Casimir bounds for Fe₈ as a pair of butterflies linked at the wing tips

All 8 sites are Fe³⁺ (s = 5/2). H = Σ J Sᵢ·Sⱼ over 12 bonds (model values, cm⁻¹):
J = 60 on 1–2, 5–6
J = 20 on 1–3, 1–4, 2–3, 2–4, 5–7, 5–8, 6–7, 6–8
J = 10 on 3–7, 4–8
Bound E₀, the lowest of its 1,679,616 energies, by splitting H into solvable pieces.

Bounds are rounded outwards (lower ones down, upper ones up). Gaps, the slack and its shares come from the printed numbers.

If H is a sum of pieces, E₀ is at least the sum of their lowest eigenvalues. S(A) sums the spins on the sites A, so S(A)² = Σ s(s+1) + 2Σ Sᵢ·Sⱼ. Two such spins of sizes a and b, coupled to c (written a ⊗ b → c), have S(A)·S(B) = [c(c+1) − a(a+1) − b(b+1)]/2. Images are under the 16 symmetries generated by (5 6), (3 4)(7 8), (1 2) and (1 5)(2 6)(3 7)(4 8).

Minimizing each bond, E₀ ≥ −2×60×(5/2)×(5/2 + 1) − 8×20×(5/2)×(5/2 + 1) − 2×10×(5/2)×(5/2 + 1) = −2625. That would need S₁·S(2,3,4) = −3×8.75 = −26.25, below its minimum −21.25.

A star is a site with some of its neighbours. A linear program shares the couplings among stars:
  5 S₃·S(1,2,7) ≥ −5×(5/2)×(15/2 + 1) = −106.25; likewise S₄·S(1,2,8), S₇·S(3,5,6) and S₈·S(4,5,6)
  15 S₁·S(2,3) ≥ −15×(5/2)×(5 + 1) = −225 [8 images]
Pairs in several pieces get their full J: 4×15 = 60 on 1–2; 15 + 5 = 20 on 1–3; 2×5 = 10 on 3–7 (and pairs equivalent by symmetry). So E₀ ≥ −4×106.25 − 8×225 = −2225. No weights do better: ⟨Sᵢ·Sⱼ⟩ = −8.75 on 1–2, 3–7, 4–8, 5–6; −6.25 on 1–3, 1–4, 2–3, 2–4, 5–7, 5–8, 6–7, 6–8 obeys all such inequalities at this energy. But it makes S(1,2,3)² = 26.25 + 2×(−8.75 − 2×6.25) = −16.25, below its minimum 0.75.

Adding triangles:
  10 S(1,2,3)² ≥ 10×(1/2)×(3/2) = 7.5; likewise S(1,2,4)², S(5,6,7)² and S(5,6,8)²
  20 S₁·S₂ ≥ −20×(5/2)×(5/2 + 1) = −175; likewise S₅·S₆
  10 S₃·S₇ ≥ −10×(5/2)×(5/2 + 1) = −87.5; likewise S₄·S₈
Pairs in several pieces get their full J: 3×20 = 60 on 1–2 (and pairs equivalent by symmetry). Subtract the squares' s(s+1) terms, 120×8.75 = 1050. So E₀ ≥ 4×7.5 − 2×175 − 2×87.5 − 1050 = −1545. Bicliques such as S(1,2)·S(3,4) gain nothing.

S(A)², S(B)² and S(A)·S(B) commute, so mixed pieces are solvable too, bonded or not:
  15 S(1,2)·S(3,4) + 23 S(1,2)² is least at 1 ⊗ 5 → 4: 15×(−6) + 23×2 = −44 [2 images]
  −3 S(1,2)·S(7,8) + 4 S(1,2)² is least at 1 ⊗ 5 → 6: −3×5 + 4×2 = −7 [2 images]
  5 S₃·S(1,2,7) + 1.5 S(1,2,7)² is least at 5/2 ⊗ 7/2 → 1: 5×(−11.25) + 1.5×15.75 = −32.625 [4 images]
Pairs in several pieces get their full J: 46 + 8 + 2×3 = 60 on 1–2; 15 + 5 = 20 on 1–3; 3 − 3 = 0 on 1–7; 2×5 = 10 on 3–7 (and pairs equivalent by symmetry). Subtract the squares' s(s+1) terms, 126×8.75 = 1102.5. So E₀ ≥ −2×44 − 2×7 − 4×32.625 − 1102.5 = −1335.

Any state's mean energy bounds E₀ from above. A collinear state with 2, 3, 4, 5 down frustrates 2–3, 2–4, 6–7, 6–8 and gives −2×375 − 4×125 − 2×62.5 + 4×125 = −875. In a coupled state Sᵢ acts as gᵢS(A) (projection theorem), with g = 1 at first. Joining A to B adds the energy K times the product S(A)·S(B), where K = Σ J gᵢgⱼ over the bonds between them:
  Align S(3,4) to 5: g = 1/2.
  Align S(7,8) to 5: g = 1/2.
  S₅ with S₆, 5/2 ⊗ 5/2 → 1: product (2 − 8.75 − 8.75)/2 = −7.75, K = 60, energy −465; g scales by 1/2 and 1/2.
  S₁ with S₂, 5/2 ⊗ 5/2 → 1: product (2 − 8.75 − 8.75)/2 = −7.75, K = 60, energy −465; g scales by 1/2 and 1/2.
  S(1,2) with S(3,4), 1 ⊗ 5 → 4: product (20 − 2 − 30)/2 = −6, K = 4×20×(1/2)×(1/2) = 20, energy −120; g scales by (2 − 6)/20 = −1/5 and 6/5.
  S(5,6) with S(7,8), 1 ⊗ 5 → 4: product (20 − 2 − 30)/2 = −6, K = 4×20×(1/2)×(1/2) = 20, energy −120; g scales by (2 − 6)/20 = −1/5 and 6/5.
  S(1,2,3,4) with S(5,6,7,8), 4 ⊗ 4 → 0: product (0 − 20 − 20)/2 = −20, K = 2×10×(3/5)×(3/5) = 7.2, energy −144.
So E₀ ≤ −2×465 − 2×120 − 144 = −1314, with S = 0.

method | certified E₀ | relative gap to −1322.7
12 bonds | ≥ −2625.0 | 98.5%
+ 32 stars | ≥ −2225.0 | 68%
+ 4 triangles | ≥ −1545.0 | 17%
+ 2 bicliques | ≥ −1545.0 | 17%
8 pieces as above | ≥ −1335.0 | 0.93%
SDP, ⟨O†O⟩ ≥ 0 for O linear in the spins (7 moments, <0.1 s) | ≥ −1458.4 | 10%
SDP, O quadratic (67 moments, 0.1 s) | ≥ −1334.2 | 0.87%
collinear | ≤ −875.0 | 34%
coupled | ≤ −1314.0 | 0.66%
matrix-product state (16 multiplets kept, S = 0, 1 s) | ≤ −1322.7 | 0

Uncertified ⟨Sᵢ·Sⱼ⟩, averaged over images, in the matrix-product state (coupled state in brackets): −7.75 (−7.75) on 1–2, −1.47 (−1.50) on 1–3, −7.87 (−7.20) on 3–7. The last split's slack, −1322.7 + 1335 = 12.3, divides among its pieces by how far their means in that state (from unrounded correlations) exceed their minima:
piece | mean | minimum | share with images
5 S₃·S(1,2,7) + 1.5 S(1,2,7)² | −30.82 | −32.625 | 59%
15 S(1,2)·S(3,4) + 23 S(1,2)² | −42.27 | −44 | 28%
−3 S(1,2)·S(7,8) + 4 S(1,2)² | −6.23 | −7 | 13%